Relaxation of a shock in a biased exclusion process with up to 2 particles a site

A particle hops from a site with a to a neighbour with b at rate u(a)v(b) times 4/5 to the right and 1/5 to the left, where u(1…2) = 1, 3 and v(0…1) = 1, 2. Detailed balance makes minus the generator similar to a symmetric H = Σhᵢ on the infinite chain. Bound Δ, the infimum of its positive spectrum over finite changes to the empty chain, the full chain and the kink that is empty on the left and full on the right.

All bounds are rounded outwards (lower ones down, upper ones up). The percentage width comes from the printed bounds, as does the percentage after “more than”, which is rounded up.

By occupations, minus the generator has these nonzero blocks on one bond:
01 10: [[1,−1], [−4,4]]/5, eigenvalues 0, 1
02 11 20: [[3,−3,0], [−8,10,−2], [0,−12,12]]/5, characteristic polynomial x(25x² − 125x + 138), eigenvalues 0, (25 − √73)/10, (25 + √73)/10
12 21: [[6,−6], [−24,24]]/5, eigenvalues 0, 6
The largest eigenvalue of any block is at most 6. The slowest blocks on two bonds are
001 010 100: [[1,−1,0], [−4,5,−1], [0,−4,4]]/5, eigenvalues 0, 3/5, 7/5
002 011 020 101 110 200: [[3,−3,0,0,0,0], [−8,11,−2,−1,0,0], [0,−12,15,0,−3,0], [0,−4,0,5,−1,0], [0,0,−8,−4,14,−2], [0,0,0,0,−12,12]]/5, characteristic polynomial x(25x² − 100x + 63)(25x³ − 200x² + 473x − 342), eigenvalues 0, (10 − √37)/5, 1.46, 2.12, (10 + √37)/5, …
012 021 102 111 120 201 210: [[7,−6,−1,0,0,0,0], [−24,27,0,−3,0,0,0], [−4,0,7,−3,0,0,0], [0,−8,−8,20,−2,−2,0], [0,0,0,−12,18,0,−6], [0,0,0,−12,0,13,−1], [0,0,0,0,−24,−4,28]]/5, eigenvalues 0, 1.09, 1.70, 2.55, 4.45, …
022 112 121 202 211 220: [[3,−3,0,0,0,0], [−8,16,−6,−2,0,0], [0,−24,30,0,−6,0], [0,−12,0,15,−3,0], [0,0,−24,−8,34,−2], [0,0,0,0,−12,12]]/5, eigenvalues 0, 1.37, 2.27, 3.44, 5.43, …

Upper bounds. A lone particle or hole has the band w(1 − (4/5)cos k), with w = 1 or 6, so Δ ≤ 1/5. A kink's sector has exactly one zero mode, so by min–max the second level of any truncation is at least Δ. The configurations …00122…, …001022…, …002122…, …0010022…, …0011122…, …0022122… give [[7,−1,−6,0,0,0], [−4,8,0,−1,−3,0], [−24,0,33,0,−3,−6], [0,−4,0,8,0,0], [0,−8,−8,0,27,0], [0,0,−24,0,0,33]]/5, whose lowest level is about 0.134 and whose second is at most 1.20. A droplet, a few particles in the empty chain or holes in the full one, has no zero mode, so its first level counts. It is taken up to translation, at k = 0. Keeping more and more configurations:
sector of | configurations kept | Δ ≤ | seconds, including any abandoned larger truncations
…0022… | 5, 19, 147 | 2.01, 0.786, 0.349 | 0.9
…00122… | 6, 22, 164 | 1.20, 0.673, 0.337 | 0.7
…00200… | 3, 5, 9, 15, 31 | 0.765, 0.578, 0.471, 0.429, 0.408 | 0.05
…002100… | 8, 19, 53, 134, 526 | 1.18, 0.937, 0.777, 0.687, 0.626 | 1
…22022… | 3, 5, 9, 15, 31 | 1.98, 1.77, 1.72, 1.72, 1.72 | 0.05
…220122… | 8, 19, 53, 134, 526 | 2.21, 2.03, 2.00, 2.00, 2.00 | 1

Lower bounds. Let εₘ be the least nonzero level of m consecutive terms with open ends. Terms more than 1 apart commute, so their products are ≥ 0, and ‖h‖ ≤ 6. Squaring the block and adding its translates, as Knabe did, then gives Δ ≥ (mεₘ − 6)/(m − 1), which no length below makes positive. More flexibly, a semidefinite program makes Σᵢⱼhᵢhⱼ/(m − |i − j|) − γΣhᵢ/m + Y⊗1 − 1⊗Y ≥ 0 on the block, where Y acts on the excited states of m − 1 terms, within each class of strings that they connect. Over all translates Y cancels and only distant products are missing, so H² ≥ γH and Δ ≥ γ.
m | largest matrix | εₘ ≥ | particles in it | unknowns in Y | γ | seconds
2 | 7 | 3/5 | 1 | 5 | 0.199999 | 0.03
3 | 19 | 0.4343 | 1 | – | not run | <0.01
4 | 51 | 0.3527 | 1 | – | not run | 0.01
5 | 141 | 0.3071 | 1 | – | not run | 0.05
6 | 393 | 0.2792 | 1 | – | not run | 0.4

What mattered at m = 2. Each version of that inequality is limited by a worst block state (uncertified), whose products at distance 0, 1, … add up to about the best γ, in units of its energy. With Y = 0 it has 66, 34% of its energy on successive terms, whereas Y forces equal shares.
version | % of its energy in the leading parts of h, by particles n on the bond | products by distance | γ
Y = 0 | n = 2: 71, n = 3: 29 | 2.9976, −2.9033 | 0.0942
full | n = 1: 100 | 1.000, −0.800 | 0.199999

So 0.199999 ≤ Δ ≤ 1/5, a width of under 0.001% of the upper bound. No kink or droplet has a positive level more than 0.00050% below the lower of the lone particle's and hole's bands.